The order of the levels of an attractive power law

In the continuum in three dimensions, H = −∇² + V(r) (ħ = 1, mass ½), with V(r) = −1/r^(2/3). A level's label starts with its number of radial nodes plus one. In what order do the lowest levels come, and how short a proof does each step have?

Bounds are rounded outwards (lower ones down, upper ones up), and each staircase's heights away from the curve that it bounds, sometimes with an extra margin. Gaps between levels come from the printed numbers.

At a fixed energy ε, w = √r times the radial function obeys w″ = Qw in the variable ln r, with Q = (ℓ + ½)² + r²(V − ε). By Sturm's theorem its zeros count the sector's levels below ε, and raising Q can only remove zeros. So a staircase above Q can prove that one level is below ε, and a staircase below Q that the next is above. The table lists consecutive levels from a validated integration, with the running number of states, not counting spin. It then gives the gap to the next level, between the middles of their intervals and relative to the lower one's binding energy, a separating ε, and the fewest steps found for the two staircases, with at most 60 each and round radii.

level | E between | states | gap | ε | steps
1s | −0.3554 and −0.3553 | 1 | 48% | −0.24 | 5 + 3
1p | −0.1851 and −0.1850 | 4 | 8.9% | −0.177 | 19 + 30
2s | −0.1687 and −0.1686 | 5 | 26% | −0.14 | 9 + 3
1d | −0.12500 and −0.12499 | 10 | 5.6% | −0.123 | 33 + 22
2p | −0.11797 and −0.11796 | 13 | 6.4% | – | none found
3s | −0.11039 and −0.11038 | 14 | 15% | −0.099 | 17 + 5
1f | −0.09437 and −0.09436 | 21 | 4.1% | −0.0932 | 33 + 24
2d | −0.09048 and −0.09047 | 26 | 4.5% | – | none found
3p | −0.08638 and −0.08637 | 29 | – | – | –

Three of these pairs of staircases are written out below. On a step of height ±k², let a be k times its length in ln r. Then y = w′/w becomes k(y + k tanh a)/(k + y tanh a) for +k², and k(y − k tan a)/(k + y tan a) for −k². A finite first step starts w at y = k, and the last step adds a zero if it's entered with y < −k. A wall is an infinitely high step, which starts w at zero or ends the count. Each row gives the radius where a step ends, its height (proved in interval arithmetic), a, the new y and the zeros so far. The proof itself uses unrounded a and y.

For 1s < −0.24, Q = 0.25 − r^(4/3) + 0.24r², and a staircase above Q must give at least one zero:
r | height | a | y | zeros
1.05 | 0.26 | – | 0.5099 | 0
2.2 | −0.55 | 0.5486 | 0.03992 | 0
6.9 | −1.44 | 1.372 | −5.071 | 0
12.5 | 8.75 | 1.758 | 3.712 | 1
∞ | wall | – | – | 1

For 1p > −0.24, Q = 2.25 − r^(4/3) + 0.24r², and a staircase below Q must give no zeros:
r | height | a | y | zeros
2.1 | 0.619 | – | 0.7868 | 0
15 | −0.323 | 1.117 | −0.09884 | 0
∞ | 19.256 | – | k ≈ 4.388 | 0

For 2s < −0.14, Q = 0.25 − r^(4/3) + 0.14r², and a staircase above Q must give at least two zeros:
r | height | a | y | zeros
0.66 | 0.26 | – | 0.5099 | 0
1.2 | −0.26 | 0.3048 | 0.2658 | 0
1.85 | −0.82 | 0.3920 | −0.09675 | 0
2.65 | −1.54 | 0.4460 | −0.7168 | 0
6.6 | −2.43 | 1.422 | 5.367 | 1
14 | −6.03 | 1.847 | −2.089 | 1
18 | −1.56 | 0.3139 | −5.457 | 1
27.5 | 23.12 | 2.038 | 8.344 | 2
∞ | wall | – | – | 2

For 1d > −0.14, Q = 6.25 − r^(4/3) + 0.14r², and a staircase below Q must give no zeros:
r | height | a | y | zeros
5.3 | 0.94 | – | 0.9695 | 0
18 | −1.31 | 1.399 | −0.9574 | 0
∞ | 4.43 | – | k ≈ 2.105 | 0

For 3s < −0.099, Q = 0.25 − r^(4/3) + 0.099r², and a staircase above Q must give at least three zeros:
r | height | a | y | zeros
0.48 | 0.3 | – | 0.5477 | 0
0.88 | −0.1 | 0.1917 | 0.3640 | 0
1.15 | −0.5 | 0.1892 | 0.2081 | 0
1.55 | −0.8 | 0.2670 | −0.03437 | 0
2.1 | −1.3 | 0.3463 | −0.4506 | 0
2.8 | −2 | 0.4068 | −1.229 | 0
6.1 | −2.9 | 1.326 | 4.261 | 1
7.9 | −7.2 | 0.6938 | 0.8741 | 1
9.6 | −9.3 | 0.5944 | −0.9944 | 1
14 | −11 | 1.251 | −117.8 | 1
21 | −14 | 1.517 | 0.3205 | 2
23.5 | −12.3 | 0.3945 | −1.098 | 2
26 | −9.8 | 0.3165 | −2.398 | 2
29.5 | −4.7 | 0.2738 | −4.363 | 2
35 | 7.1 | 0.4555 | −10.69 | 2
48 | 54 | 2.321 | 8.155 | 3
∞ | wall | – | – | 3

For 1f > −0.099, Q = 12.25 − r^(4/3) + 0.099r², and a staircase below Q must give no zeros:
r | height | a | y | zeros
8.5 | 2.05 | – | 1.432 | 0
12 | −0.97 | 0.3396 | 0.7160 | 0
25 | −2.87 | 1.243 | −1.904 | 0
32 | 1.02 | 0.2493 | −3.070 | 0
∞ | 12.03 | – | k ≈ 3.468 | 0